Free energy of the two-species Widom–Rowlinson gas on a three-dimensional net with coordination 3 and 5

The infinite net has sites A, B, C and D in each cell (x,y,z). The bonds are A–B, A–B(0,1,0), A–D, A–D(0,−1,0), A–D(0,0,−1), B–C(−1,0,0), C–D, C–D(0,−1,0) and their translates, where a bare letter means cell 0. Each site is empty (0, with n = 0) or holds a particle a or b (n = 1). cᵢⱼ is 1 for two particles of different species and otherwise 0. The Boltzmann weight has a factor (1 − cᵢⱼ) for each bond and (3/2)^nᵢ for each site. Z sums these weights on a box of N sites with free boundaries. Bound p = lim (ln Z)/N, which is −βf per site.

Bounds are rounded outwards (lower ones down, upper ones up), and the gaps between them come from the printed numbers.

Give the states 0, a, b independent probabilities (2/5, 3/5, 0) on every site, which breaks no exclusion. By Gibbs–Bogoliubov, p is at least any state's entropy plus its mean log weight, here 0.6730 + (3/5) ln(3/2), so p ≥ 0.9162.

Order the sites by z, then y, then x, then letter, and write the weight as a product of one factor W per site, which depends on that site and on a few earlier ones, its shield. Summing over the last site turns its W into a number R(shield), and so on backwards, so each site multiplies Z by between min R and max R. Moving a positive factor from some sites in one W to their translates in another leaves p unchanged, and can make R more even. Each site is numbered 0, and its shield 1, 2, … is the first k of its list, but always includes those before the semicolon, with which it interacts.
A: D(0,−1,0), D(0,0,−1); A(0,−1,0), C(−1,0,0), D(0,1,−1), D(−1,0,0), A(1,−1,0), D(0,2,−1)
B: A, C(−1,0,0), A(0,−1,0);
C: D(0,−1,0); A, A(1,−1,0), D(0,1,−1), D(1,−1,0), D(1,0,−1), D(0,2,−1), D(1,1,−1)
D: C, A; D(0,1,−1), D(0,2,−1), D(0,−1,0), D(1,−1,0), D(−1,0,0), D(1,1,−1)
Shield states are listed up to permuting the species. States that break an exclusion within the shield cannot occur, and are left out.

With nothing moved, only the sites that interact with site 0 matter.
A: W = (1 − c₀₁)(1 − c₀₂) · (3/2)^n₀, so R(00) = 1 + 2×3/2 = 4, R(0a) = R(a0) = R(aa) = 1 + 3/2 = 5/2, R(ab) = 1.
B: W = (1 − c₀₁)(1 − c₀₂)(1 − c₀₃) · (3/2)^n₀, so R(000) = 1 + 2×3/2 = 4, R(0ab) = R(a0b) = R(aab) = R(ab0) = R(aba) = R(abb) = 1, and otherwise R = 5/2.
C: W = (1 − c₀₁) · (3/2)^n₀, so R(0) = 1 + 2×3/2 = 4, R(a) = 1 + 3/2 = 5/2.
D: W = (1 − c₀₁)(1 − c₀₂) · (3/2)^n₀, so R(00) = 1 + 2×3/2 = 4, R(0a) = R(a0) = R(aa) = 1 + 3/2 = 5/2, R(ab) = 1.
Hence 1 × 1 × 5/2 × 1 ≤ e^(4p) ≤ 4 × 4 × 4 × 4, and 0.229 ≤ p ≤ 1.387.

At k = 1, move factors from 1 of A to 0 of D; 1 of B to 0 of A; 3 of B to 0 of A; 1 of C to 0 of D and 2 of D to 0 of A.
A: W = (1 − c₀₁)(1 − c₀₂) · (3/2)^n₁ · (3/4)^(2n₀), so R(00) = 1 + 2×9/16 = 17/8, R(0a) = 1 + 9/16 = 25/16, R(a0) = R(aa) = 3/2 + 27/32 = 75/32, R(ab) = 3/2.
B: W = (1 − c₀₁)(1 − c₀₂)(1 − c₀₃) · (3/2)^n₀ · (4/3)^(n₁ + n₃), so R(000) = 1 + 2×3/2 = 4, R(0a0) = 1 + 3/2 = 5/2, R(0ab) = R(ab0) = 4/3, R(a0a) = R(aaa) = 16/9 + 8/3 = 40/9, R(a0b) = R(aab) = R(aba) = R(abb) = 16/9, and otherwise R = 10/3.
C: W = (1 − c₀₁) · (3/2)^(n₀ + n₁), so R(0) = 1 + 2×3/2 = 4, R(a) = 3/2 + 9/4 = 15/4.
D: W = (1 − c₀₁)(1 − c₀₂) · (3/2)^(−n₀ + n₂), so R(00) = 1 + 2×2/3 = 7/3, R(0a) = R(aa) = 3/2 + 1 = 5/2, R(a0) = 1 + 2/3 = 5/3, R(ab) = 3/2.
Hence 3/2 × 4/3 × 15/4 × 3/2 ≤ e^(4p) ≤ 75/32 × 40/9 × 4 × 5/2, and 0.605 ≤ p ≤ 1.162.

At k = 4, move factors from 1 of B to 0 of A; 3 of B to 0 of A; 1 of C to 0 of D; 2 of D to 0 of A; 1 of D to 0 of C; 1,3 of B to 0,3 of A and 1,2 of D to 0,2 of C.
A: With the exclusion already obeyed on 1–3, W = (1 − c₀₁)(1 − c₀₂) · (2/5)^(2n₀ − n₀n₃). The 32 sums run from R(ab00) = 1 to R(00a0) = 1 + 2×2/5 = 9/5.
B: W = (1 − c₀₁)(1 − c₀₂)(1 − c₀₃) · (3/2)^n₀ · (5/2)^(n₁ − n₁n₃ + n₃), so R(000) = 1 + 2×3/2 = 4, R(00a) = R(0aa) = R(a00) = R(a0a) = R(aa0) = R(aaa) = 5/2 + 15/4 = 25/4, and otherwise R = 5/2.
C: With the exclusion already obeyed on 1–2, W = (1 − c₀₁) · (3/2)^(n₀n₂ + n₁) · (1/2)^c₀₂, so R(0a00) = R(0a0a) = R(0a0b) = R(0aa0) = R(0aaa) = R(0aab) = R(0ab0) = R(0aba) = R(0abb) = 1 + 3/2 + 3/4 = 13/4, R(aa00) = R(aa0a) = R(aa0b) = R(aaa0) = R(aaaa) = R(aaab) = R(aab0) = R(aaba) = R(aabb) = 3/2 + 9/4 = 15/4, and otherwise R = 3.
D: W = (1 − c₀₁)(1 − c₀₂) · (3/2)^(n₁ − n₁n₂ + n₂) · 2^c₁₂, and R = 3 always.
Hence 1 × 5/2 × 3 × 3 ≤ e^(4p) ≤ 9/5 × 25/4 × 15/4 × 3, and 0.778 ≤ p ≤ 1.211.

Next, arbitrary moved factors are optimized for each side separately, the lower one by a local search. The upper bound is then the Markov entropy decomposition, which replaces the entropy per site by that of a site given its shield. Gaps are relative to Δ ≈ 0.958, the midpoint of the best bounds.
k | shield states | p ≥ | p ≤ | gap/Δ | time
1 | 26 | 0.926 | 1.109 | 19% | 0.2 s
2 | 28 | 0.928 | 1.075 | 15% | 0.2 s
3 | 50 | 0.928 | 1.017 | 9.3% | 0.2 s
4 | 119 | 0.941 | 1.000 | 6.2% | 0.3 s
5 | 260 | 0.941 | 0.985 | 4.6% | 0.5 s
6 | 686 | 0.944 | 0.978 | 3.5% | 1 s
7 | 2,027 | 0.944 | 0.975 | 3.2% | 5 s
8 | 6,050 | 0.944 | 0.971 | 2.8% | 36 s

The Bethe approximation, 0.9497, is not excluded by the bounds. At k = 5, the upper bound is 1.387 with nothing moved, 1.109 with one-site factors, 1.010 with pairs and 0.985 with triples, as with all factors.

The local distribution that attains the k = 8 upper bound has, uncertified, ⟨nᵢ⟩ = 0.528, against 0.600 in the product state. With the weight (3/2)^(nᵢ) changed to w^(nᵢ), the bounds on p are these.
w | product state ≥ | k = 5 ≥ | k = 5 ≤
8/7 | 0.761 | 0.807 | 0.848
5/4 | 0.810 | 0.848 | 0.891
4/3 | 0.847 | 0.877 | 0.924
3/2 | 0.916 | 0.941 | 0.985
5/3 | 0.980 | 1.000 | 1.043
2 | 1.098 | 1.105 | 1.149
3 | 1.386 | 1.389 | 1.415